Is there a bond in the 8iσ state of LiH³⁺?

An electron in ℝ³ has H = −½Δ − 3/r_A − 1/r_B in atomic units, with A and B fixed R apart. In ξ = (r_A+r_B)/R and η = (r_B−r_A)/R, the level that becomes 8i in the united atom, 8iσ, has axial angular momentum m = 0, one node in ξ and 6 nodes in η. With its energy E(R), does W = E + 3/R have a well, or dip under its limit at infinite R?

Bounds are rounded outwards (lower ones down, upper ones up), with the well's depth rounded down and distances after "good to" up. The percentage comes from the printed numbers.

The levels 2sσ, 3pσ, … differ only in η nodes and never cross. At large R the first 6 go to A's n = 2 to 6 and B's n = 2, so 8iσ ends at −9/98 on A, with n = 7 and parabolic numbers n₁ = 1, n₂ = 5. There W ≈ −9/98 + 2/R − 14/R² − 392/(3R³) (uncertified), which repels at long range through the charges 1 and 2 of the fragments.

With E = −2p²/R², 2r_Ar_B(H−E) is the sum of X = −∂(ξ²−1)∂ + p²(ξ²−1) − 4Rξ on ξ > 1 and Y = −∂(1−η²)∂ + p²(1−η²) − 2Rη on |η| < 1. X's second eigenvalue α and Y's seventh β grow with p and cancel at the level, so 8iσ lies above a trial energy exactly when α + β > 0 there. On Laguerre and Legendre series, X and Y are diagonal plus a sum of squares. Dropping the squares beyond a cut gives exact floors under α and β, and zeroing the coefficients beyond it gives ceilings.
An uncertified scan of the curve suggests three distances, and their energies the trial value W = −0.05845, where p² = 1.5R + 0.029225R²:
R = 30, p² ≈ 71.303: α ≥ −88 and β ≥ 89, so α + β ≥ 1.
R = 35, p² ≈ 88.301: α ≤ −103.19 and β ≤ 103.16, so α + β ≤ −0.03.
R = 40, p² ≈ 106.76: α ≥ −118.54 and β ≥ 118.57, so α + β ≥ 0.03.
So W is under −0.05845 at 35 but above it at 30 and 40, and has a minimum between. Shorter cuts at N Laguerre and L Legendre terms show how many that takes:
N | L | W(30) ≥ | W(35) ≤ | W(40) ≥ | well? | time
3 | 10 | −0.11831 | −0.05184 | −0.12584 | undecided | 10 ms
3 | 12 | −0.06265 | −0.05657 | −0.11538 | undecided | 10 ms
3 | 14 | −0.06128 | −0.05782 | −0.06328 | undecided | 20 ms
4 | 16 | −0.05582 | −0.05848 | −0.05879 | undecided | 20 ms
5 | 18 | −0.05569 | −0.05851 | −0.05842 | yes | 20 ms
5 | 20 | −0.05569 | −0.05851 | −0.05841 | yes | 10 ms

Closer triples narrow it. W(37) is at least 1.6×10⁻⁵ under W(36) and 4.0×10⁻⁵ under W(38). W(36.8) is at least 5.6×10⁻⁷ under W(36.6) and 1.8×10⁻⁶ under W(37). W(36.74) is at least 1.8×10⁻⁸ under W(36.72) and 6.0×10⁻⁹ under W(36.76). So a minimum lies within 0.02 of 36.74, where W ≤ −0.058624.

Here are more enclosures along 8iσ. The kinetic energy T, and W's slope, which the virial theorem gives as −(W+T)/R from unrounded values, are uncertified.
R | E | W + 9/98 | T | slope
22 | [−0.1677, −0.1676] | [0.0605, 0.0607] | 0.154 | −0.0056
29 | [−0.15778, −0.15777] | [0.03750, 0.03752] | 0.0988 | −0.0015
37 | [−0.13971, −0.13970] | [0.03320, 0.03322] | 0.0581 | 1.5×10⁻⁵
44.6 | [−0.12530, −0.12529] | [0.03380, 0.03382] | 0.0582 | −2.8×10⁻⁶
59 | [−0.11371, −0.11370] | [0.02897, 0.02899] | 0.0854 | −0.00038
92 | [−0.1046, −0.1045] | [0.0198, 0.0200] | 0.0897 | −0.00019

To cover the gaps between these points, note that the product RE falls as R grows, with slope −T. So a floor under E at R keeps W ≥ −0.0591 inwards as far as (RE + 3)/(−0.0591):
E(44.6) ≥ −0.1253 gives RW ≥ −2.58838, good to 43.8.
E(43.8) ≥ −0.1266 gives RW ≥ −2.54508, good to 43.07.
E(43.07) ≥ −0.1278 gives RW ≥ −2.504346, good to 42.38.
E(42.38) ≥ −0.12894 gives RW ≥ −2.4644772, good to 41.71.
E(41.71) ≥ −0.13014 gives RW ≥ −2.4281394, good to 41.09.
E(41.09) ≥ −0.1313 gives RW ≥ −2.395117, good to 40.53.
E(40.53) ≥ −0.13237 gives RW ≥ −2.3649561, good to 40.02.
E(40.02) ≥ −0.13337 gives RW ≥ −2.3374674, good to 39.56.
E(39.56) ≥ −0.13429 gives RW ≥ −2.3125124, good to 39.13.
E(39.13) ≥ −0.13516 gives RW ≥ −2.2888108, good to 38.73.
In all, 35 steps reach 0, the shortest 0.29 long at R = 37.1. W ≥ −0.05873 takes 86 steps (0.8 s). W ≥ −0.05864 takes 238 steps (3.4 s).

So the least W for R ≤ 44.6 is in [−0.05864, −0.058624], a gap of 2.7% of the depth 0.000597 that comes next. Leaving the well outwards costs at least 0.000597 hartree, as W(44.6) ≥ −0.058027. Its bottom is at least 0.033 above −9/98, so this well is only metastable.